Exactly solvable pieces for the SU(6) Heisenberg model on the stacked kagome lattice, J = (1/4, 1)

SU(6) spins, each with six colours, sit on the infinite stacked kagome lattice (identical layers directly above each other). Its 3D cell has three sites (A1 to A3), and A2(0,1,0) is A2 shifted by (0,1,0) cells. Each cell's nine bonds form two symmetry classes:
class 1, J₁ = 1/4: A1–A2, A1–A2(0,1,0), A1–A3, A1–A3(−1,1,0), A2–A3, A2–A3(−1,0,0) (in a layer, making sheets)
class 2, J₂ = 1: A1–A1(0,0,1), A2–A2(0,0,1), A3–A3(0,0,1) (between layers, making chains)
H = Σ J Pᵢⱼ counts each bond once, and Pᵢⱼ swaps two sites' colours. Bound the ground-state energy per site, e.

Let pₖ be the mean of ⟨P⟩ over class k. The classes have 2 and 1 bonds per site, so e = (1/2)p₁ + p₂. An operator inequality on a small piece, averaged over its symmetry copies, constrains p₁ and p₂ in any state. Minimizing e under such constraints gives a lower bound. A piece's sites are numbered as listed. The sum C of all swaps within a set equals Σ (column − row) over the boxes of its Young diagram, which has at most six rows, and subsets' diagrams combine by the Littlewood–Richardson rule. Diagrams are given by row lengths, in the order of the C terms.

Single bonds allow −1 ≤ p₁, p₂ ≤ 1, so e ≥ −3/2, with the optimum p = (−1, −1).

Stars.
(a) On the six-arm star {A1, A2, A3, A1(0,0,1), A1(0,0,−1), A2(0,1,0), A3(−1,1,0)}, P₁₂+P₁₃+P₁₄+P₁₅+P₁₆+P₁₇ = C(1…7) − C(2…7) has minimum −5, at [2,1⁵] [2,1⁴] (C = −14, −9), and next −4, for example at [2,2,1³] [2,2,1,1] (C = −9, −5). Its bonds 1–2, 1–3, 1–6, 1–7 (class 1) and 1–4, 1–5 (class 2) give 4p₁ + 2p₂ ≥ −5, which the last optimum's −6 violates.
By p₂ ≥ −1 and (a), e = (3/4)p₂ + (1/8)(4p₁ + 2p₂) ≥ −3/4 − 5/8 = −11/8, now at p = (−3/4, −1).

Simplices gain nothing, as p = (−3/4, −1) still satisfies the one inequality kept for these pieces: 3p₁ ≥ −3, from equal weights on the triangle {A1, A2, A3}.

Complete multipartite pieces gain nothing, as p = (−3/4, −1) still satisfies the one inequality kept for these pieces: 2p₁ + 2p₂ ≥ −4, from equal weights on the square {A1, A2(0,0,1), A2, A1(0,0,1)} (opposite corners first).

Pieces with weighted inner bonds gain nothing, as p = (−3/4, −1) still satisfies all 8 inequalities kept for these pieces, which aren't listed here.

Trial states give upper bounds.
A group of n sites, antisymmetrized in n colours, has P = −1 inside. Between groups of n and m sites with s colours in common, ⟨P⟩ = s/(nm).
Colour {A1, A1(0,0,1), A1(0,0,−1), A1(0,0,−2)} with 1,2,3,4, {A2, A2(0,0,1), A2(0,0,−1), A2(0,0,−2)} with 1,3,5,6 and {A3, A3(0,0,1), A3(0,0,−1), A3(0,0,−2)} with 2,4,5,6, and repeat by (1,0,1), (1,−1,−1) and (0,1,−2). Then p₁ = 1/8 and p₂ = (9 × (−1) + 3 × 1/4)/12 = −11/16, so e ≤ −5/8 = −0.625.
Colour {A1, A2, A3, A1(0,0,−1), A2(0,0,−1), A3(0,0,−1)} with 1,2,3,4,5,6, and repeat by (1,0,0), (0,1,0) and (0,0,2). Then p₁ = (6 × (−1) + 6 × 1/6)/12 = −5/12 and p₂ = (3 × (−1) + 3 × 1/6)/6 = −5/12, so e ≤ −5/8 = −0.625.
Random colours have e = 1/4, and the first state gains 7/8 on that.

Each row keeps the pieces above it, except in the last column. Gaps run from the exact fractions above to the −5/8 of the first state, relative to that gain.
pieces added | inequalities kept for these pieces (the strongest for each left side) | e ≥ | gap | e ≥ from these and single bonds
single bonds | 4 | −1.5000 | 100% | −1.5000
stars | 6 | −1.3750 | 86% | −1.3750
simplices | 1 | −1.3750 | 86% | −1.5000
complete multipartite pieces | 1 | −1.3750 | 86% | −1.5000
pieces with weighted inner bonds | 8 | −1.3750 | 86% | −1.5000
Of the inequalities kept in all rows together, 13 aren't printed above, as no bound in the table needs them.

So −1.3750 ≤ e ≤ −0.6250. The first state leaves slack 5/16 in p₂ ≥ −1 and 33/8 in (a). Multiplied by 3/4 and 1/8, that is 31% and 69% of the gap of 3/4. With e ≤ −5/8, single bonds and the lettered inequalities force p₁ ≤ 0.750; p₂ ≤ −0.125. Separable pairs have p₂ ≥ 0, so there are entangled bonds in class 2.

Varying J₁ alone needs no new inequality. The bound is then a broken line:
J₁ | optimal p | e ≥
0 to 1 | (−3/4, −1) | −1 − (3/2)J₁
1 to 2 | (−1, −1/2) | −1/2 − 2J₁